Lowest level of a quantum-well structure with 450 meV barriers

In this cross-section the outer rectangles reach to infinity. The inner columns are 8, 4 and 4 nm wide, and the inner rows, from the top, 6, 3 and 3 nm high.

  1    2   [3]   4    5
  6   [7]  [8]  [9]  10
 11  [12] [13] [14] [15]
 16  [17] [18] [19]  20
 21   22   23   24   25

Brackets mark the well material, with V = 0 and effective mass m = 0.025. Elsewhere V = 450 meV and m = 0.067. Bound the lowest level E of −∇·c∇ + V in the plane, where c = (38.1/m) meV·nm², and its binding energy below the continuum of the quantum wells. Where is the coarse lower bound's slack?

Bounds, including those on the binding energy, are rounded outwards (lower ones down, upper ones up). Gaps and binding energies come from the printed bounds.

In meV and nm, c = 1524 in the well and 568.7 outside. Motion along any one column or row costs at least that line's one-dimensional lowest level ε.

line | well widths | ε ≥
column 1, 6, 11, 16, 21 | no well | 450
column 2, 7, 12, 17, 22 | 12 nm | 47.4
column 3, 8, 13, 18, 23 | unbounded | 0
column 4, 9, 14, 19, 24 | 12 nm | 47.4
column 5, 10, 15, 20, 25 | 3 nm | 216.4
row 1, 2, 3, 4, 5 | 4 nm | 169.2
row 6, 7, 8, 9, 10 | 16 nm | 31.4
row 11, 12, 13, 14, 15 | unbounded | 0
row 16, 17, 18, 19, 20 | 16 nm | 31.4
row 21, 22, 23, 24, 25 | no well | 450

The outermost lines put the continuum's edge between 169.272 and 169.273. With ε as the potential along the other axis, and the smaller c throughout, the adiabatic bound is E ≥ 41.7 by columns and 44.2 by rows. Hard walls around a 16×12 nm rectangle give E ≤ 1524×25π²/2304 ≤ 163.3, already a bound state.

Hersch's method gives each shared border its own number p, and adds p∫ψ² over that border to the energy on one side and −p∫ψ² on the other, which changes nothing in total. Each rectangle then separates into intervals with these Robin coefficients at their ends (c∂ψ/∂n + pψ = 0), and E is at least the lowest rectangle's level. The table gives each interval's two coefficients and its ground state, with rounded constants and coordinates measured within the rectangle, and adds up the exact levels, each rounded down.

rectangle | x ends: ground state | y ends: ground state | level ≥
1 | (open, −115): exp(0.202x) | (−445, open): exp(−0.783y) | 450 − 23.3 − 348.3 = 78.4
2 | (115, −230): cosh(0.405x + 0.55) | (−400, open): exp(−0.703y) | 450 − 93.3 − 281.4 = 75.3
3 | (230, 330): cos(0.285x − 0.49) | (−280, open): exp(−0.184y) | 123.3 − 51.5 = 71.8
4 | (−330, 355): sinh(0.580(4−x) + 1.7) | (−325, open): exp(−0.572y) | 450 − 191.3 − 185.8 = 72.9
5 | (−355, open): exp(−0.624x) | (−295, open): exp(−0.519y) | 450 − 221.7 − 153.1 = 75.2
6 | (open, −480): exp(0.844x) | (20, 445): sin(0.237(6−y) + 0.29) | 450 − 405.2 + 32.0 = 76.8
7 | (480, −25): sin(0.131x + 0.40) | (15, 400): sin(0.174(6−y) + 0.58) | 26.3 + 46.0 = 72.3
8 | (25, 125): cos(0.151x − 0.11) | (15, 280): cos(0.155y − 0.063) | 34.8 + 36.7 = 71.5
9 | (−125, 425): sin(0.144(4−x) + 0.48) | (15, 325): cos(0.163y − 0.060) | 31.6 + 40.5 = 72.1
10 | (−425, open): exp(−0.747x) | (−185, 295): sinh(0.322(6−y) + 0.73) | 450 − 317.7 − 59.1 = 73.2
11 | (open, −465): exp(0.818x) | (55, −20): cos(0.127y − 0.65) | 450 − 380.3 + 9.1 = 78.8
12 | (465, −15): sin(0.135x + 0.42) | (165, −15): cos(0.170y − 0.57) | 27.8 + 43.9 = 71.7
13 | (15, 110): cos(0.138x − 0.071) | (160, −15): cos(0.167y − 0.56) | 29.0 + 42.6 = 71.6
14 | (−110, 355): sin(0.138(4−x) + 0.54) | (160, −15): cos(0.167y − 0.56) | 29.2 + 42.6 = 71.8
15 | (−355, open): exp(−0.233x) | (325, 185): cos(0.318y − 0.59) | −82.7 + 154.3 = 71.6
16 | (open, −485): exp(0.853x) | (345, −55): sin(0.269y + 0.42) | 450 − 413.7 + 41.2 = 77.5
17 | (485, −10): sin(0.139x + 0.41) | (470, −165): sin(0.166y + 0.49) | 29.4 + 42.1 = 71.5
18 | (10, 110): cos(0.135x − 0.049) | (465, −160): sin(0.170y + 0.51) | 27.7 + 43.9 = 71.6
19 | (−110, 330): sin(0.131(4−x) + 0.54) | (485, −160): sin(0.176y + 0.50) | 26.0 + 47.1 = 73.1
20 | (−330, open): exp(−0.580x) | (295, −325): cosh(0.573y + 1.5) | 450 − 191.6 − 187.0 = 71.4
21 | (open, −310): exp(0.545x) | (open, −345): exp(0.607y) | 450 − 169.0 − 209.4 = 71.6
22 | (310, 5): sin(0.166x + 0.30) | (open, −470): exp(0.827y) | 450 + 15.6 − 388.5 = 77.1
23 | (−5, 25): cos(0.0896x + 0.098) | (open, −465): exp(0.818y) | 450 + 4.5 − 380.3 = 74.2
24 | (−25, 355): sin(0.253(4−x) + 0.39) | (open, −485): exp(0.853y) | 450 + 36.5 − 413.7 = 72.8
25 | (−355, open): exp(−0.624x) | (open, −295): exp(0.519y) | 450 − 221.7 − 153.1 = 75.2

Hence E ≥ 71.4, set by rectangle 20. Subdividing tightens this. Each row below uses the optimal p on its grid for the lower bound, and Rayleigh–Ritz with piecewise biquadratic functions for the upper one. Those end in exponential tails.

parts per inner side | per open side | numbers p | lower | upper | gap/binding | time
1 | 1 | 40 | 72.10 | 79.66 | 7.9% | 7 ms
2 | 2 | 180 | 73.61 | 74.52 | 0.96% | 20 ms
4 | 4 | 760 | 73.95 | 74.19 | 0.25% | 60 ms
8 | 8 | 3120 | 74.078 | 74.140 | 0.065% | 0.3 s
16 | 17 | 13284 | 74.117 | 74.134 | 0.018% | 2.0 s

It binds by 95.138 to 95.156 meV (the table divides by the first), where the adiabatic bound allows 125.1 and the certificate 97.9.

With undivided rectangles, the best p makes all 25 levels equal, and their Lagrange multipliers act as probabilities. On the best trial state the 25 inequalities have a total slack of 74.134 − 72.10 ≈ 2.0. The shares, uncertified, are:

rectangle | multiplier | trial probability | slack
7 | 21.9% | 22.2% | 2.7%
8 | 16.9% | 16.8% | 2.4%
12 | 13.0% | 13.6% | 0.1%
13 | 9.4% | 9.8% | 0.1%
9 | 8.9% | 8.5% | 4.1%
17 | 6.8% | 7.3% | 0.1%
14 | 5.2% | 5.2% | 0.5%
18 | 4.9% | 5.2% | 0.1%
19 | 2.8% | 2.7% | 1.3%
3 | 4.0% | 2.7% | 11.1%
2 | 1.0% | 1.1% | 31.8%
15 | 1.4% | 1.0% | 5.7%
22 | 0.7% | 0.7% | 0.2%
10 | 0.6% | 0.7% | 13.9%
4 | 0.6% | 0.6% | 16.8%
23 | 0.5% | 0.5% | <0.1%
6 | 0.4% | 0.4% | 0.7%
20 | 0.3% | 0.3% | 6.3%
1 | <0.1% | <0.1% | 1.0%
the other six together | 0.7% | 0.7% | 1.1%